Quenched free energy of a disordered directed polymer on three lanes

A directed path runs along three lanes, and at each step stays, with weight x, or moves to an adjacent lane. It then gains the weight u, v or w of the lane it is in. Steps are independently of type A with (u, v) = (2, 1), B with (u, v) = (1, 3) or C with (u, v) = (3, 2), with probabilities 1/2, 1/4 and 1/4, and x = 2 and w = 1 throughout. Bound γ = lim ⟨ln Z⟩/N = −βf per step.

Bounds are rounded outwards (lower ones down, upper ones up), and the gaps between them come from the printed numbers.

The state is the lane. From the old state (row) to the new (column), the transfer matrices are A = [4 1 0; 2 2 1; 0 1 2], B = [2 3 0; 1 6 1; 0 3 2] and C = [6 2 0; 3 4 1; 0 2 2].

By Jensen, averaging Z itself bounds γ from above: (1/2)A + (1/4)B + (1/4)C = [16 7 0; 8 14 4; 0 7 8]/4 has the characteristic polynomial 4λ³ − 38λ² + 95λ − 56 and top eigenvalue 5.8483, so γ ≤ 1.7662. Multiplying each type's matrix by some c > 0 only adds ⟨ln c⟩ to γ, but can improve this annealed bound (Morita). Annealing shifts the types' frequencies to 0.400, 0.274 and 0.326, and c = (8, 6, 5) counters that. It gives [106 44 0; 53 88 27; 0 44 54]/4, with eigenvalue 37.8680, and subtracting (1/2) ln 8 + (1/4) ln 6 + (1/4) ln 5 leaves γ ≤ 1.7441. Such weights on runs of 2 and 3 steps give 1.74353 and 1.743449. From below, ln Z is convex in the entries' logarithms, so each entry may be replaced by its geometric mean: [3.7224 1.5651 0; 1.8612 3.1302 1; 0 1.5651 2] has eigenvalue 5.3667, and γ ≥ 1.6802.

End the product of matrices with the column e = (3, 3, 1), which doesn't change γ. A step M after the k steps W multiplies Z by a weighted mean of the ratios of WMe's components to We's, whatever came earlier. So the mean logarithms of the least and greatest ratio bound γ.
k = 0: Ae = (15, 13, 5): 13/3 to 5; Be = (15, 22, 11): 5 to 11; Ce = (24, 22, 8): 22/3 to 8. So (1/2) ln(13/3) + (1/4) ln 5 + (1/4) ln(22/3) ≤ γ ≤ (1/2) ln 5 + (1/4) ln 11 + (1/4) ln 8, or 1.633 ≤ γ ≤ 1.925.
k = 1: AAe = (73, 61, 23): 23/5 to 73/15; ABe = (82, 85, 44): 82/15 to 44/5; ACe = (118, 100, 38): 38/5 to 118/15; BAe = (69, 98, 49): 49/11 to 23/5; BBe = (96, 158, 88): 32/5 to 8; BCe = (114, 164, 82): 82/11 to 38/5; CAe = (116, 102, 36): 9/2 to 29/6; CBe = (134, 144, 66): 67/12 to 33/4; CCe = (188, 168, 60): 15/2 to 47/6. So 1.697 ≤ γ ≤ 1.831.
k = 2: AAAe = (353, 291, 107): 107/23 to 353/73; AABe = (413, 378, 173): 413/73 to 173/23; AACe = (572, 474, 176): 176/23 to 572/73; ABAe = (374, 383, 196): 49/11 to 187/41; ABBe = (542, 596, 334): 271/41 to 167/22; ABCe = (620, 638, 328): 82/11 to 310/41; ACAe = (566, 472, 174): 87/19 to 283/59; ACBe = (680, 622, 276): 340/59 to 138/19; ACCe = (920, 772, 288): 144/19 to 460/59; BAAe = (329, 462, 229): 229/49 to 329/69; BABe = (419, 636, 343): 419/69 to 7; BACe = (536, 756, 376): 376/49 to 536/69; BBAe = (432, 706, 392): 49/11 to 9/2; BBBe = (666, 1132, 650): 111/16 to 325/44; BBCe = (720, 1180, 656): 82/11 to 15/2; BCAe = (538, 764, 378): 189/41 to 269/57; BCBe = (700, 1064, 564): 350/57 to 282/41; BCCe = (880, 1256, 624): 312/41 to 440/57; CAAe = (560, 486, 168): 14/3 to 140/29; CABe = (662, 630, 258): 331/58 to 43/6; CACe = (908, 792, 276): 23/3 to 227/29; CBAe = (610, 648, 294): 49/11 to 305/67; CBBe = (892, 1008, 492): 446/67 to 82/11; CBCe = (1012, 1080, 492): 82/11 to 506/67; CCAe = (900, 792, 276): 23/5 to 225/47; CCBe = (1092, 1044, 420): 273/47 to 7; CCCe = (1464, 1296, 456): 38/5 to 366/47. So 1.717 ≤ γ ≤ 1.787.

Gaps are relative to the plain annealed bound's excess over the last row's midpoint, 0.0227.
k | sequences | γ ≥ | γ ≤ | gap | time
2 | 27 | 1.717 | 1.787 | 308% | <0.01 s
3 | 81 | 1.730 | 1.764 | 150% | <0.01 s
4 | 243 | 1.737 | 1.754 | 75% | <0.01 s
5 | 729 | 1.7406 | 1.7480 | 33% | <0.01 s
6 | 2,187 | 1.7421 | 1.7456 | 15% | 0.01 s
7 | 6,561 | 1.7428 | 1.7445 | 7.5% | 0.04 s
8 | 19,683 | 1.74315 | 1.74390 | 3.3% | 0.1 s
10 | 177,147 | 1.74337 | 1.74354 | 0.75% | 1 s

The periodic chain ABCA = [616 312 132; 604 336 162; 288 184 104] grows at 1.7286 per step, below γ. Long pure stretches, with eigenvalues 4.8136, 4 + √10 and 7.7588, give 1.7901, above γ.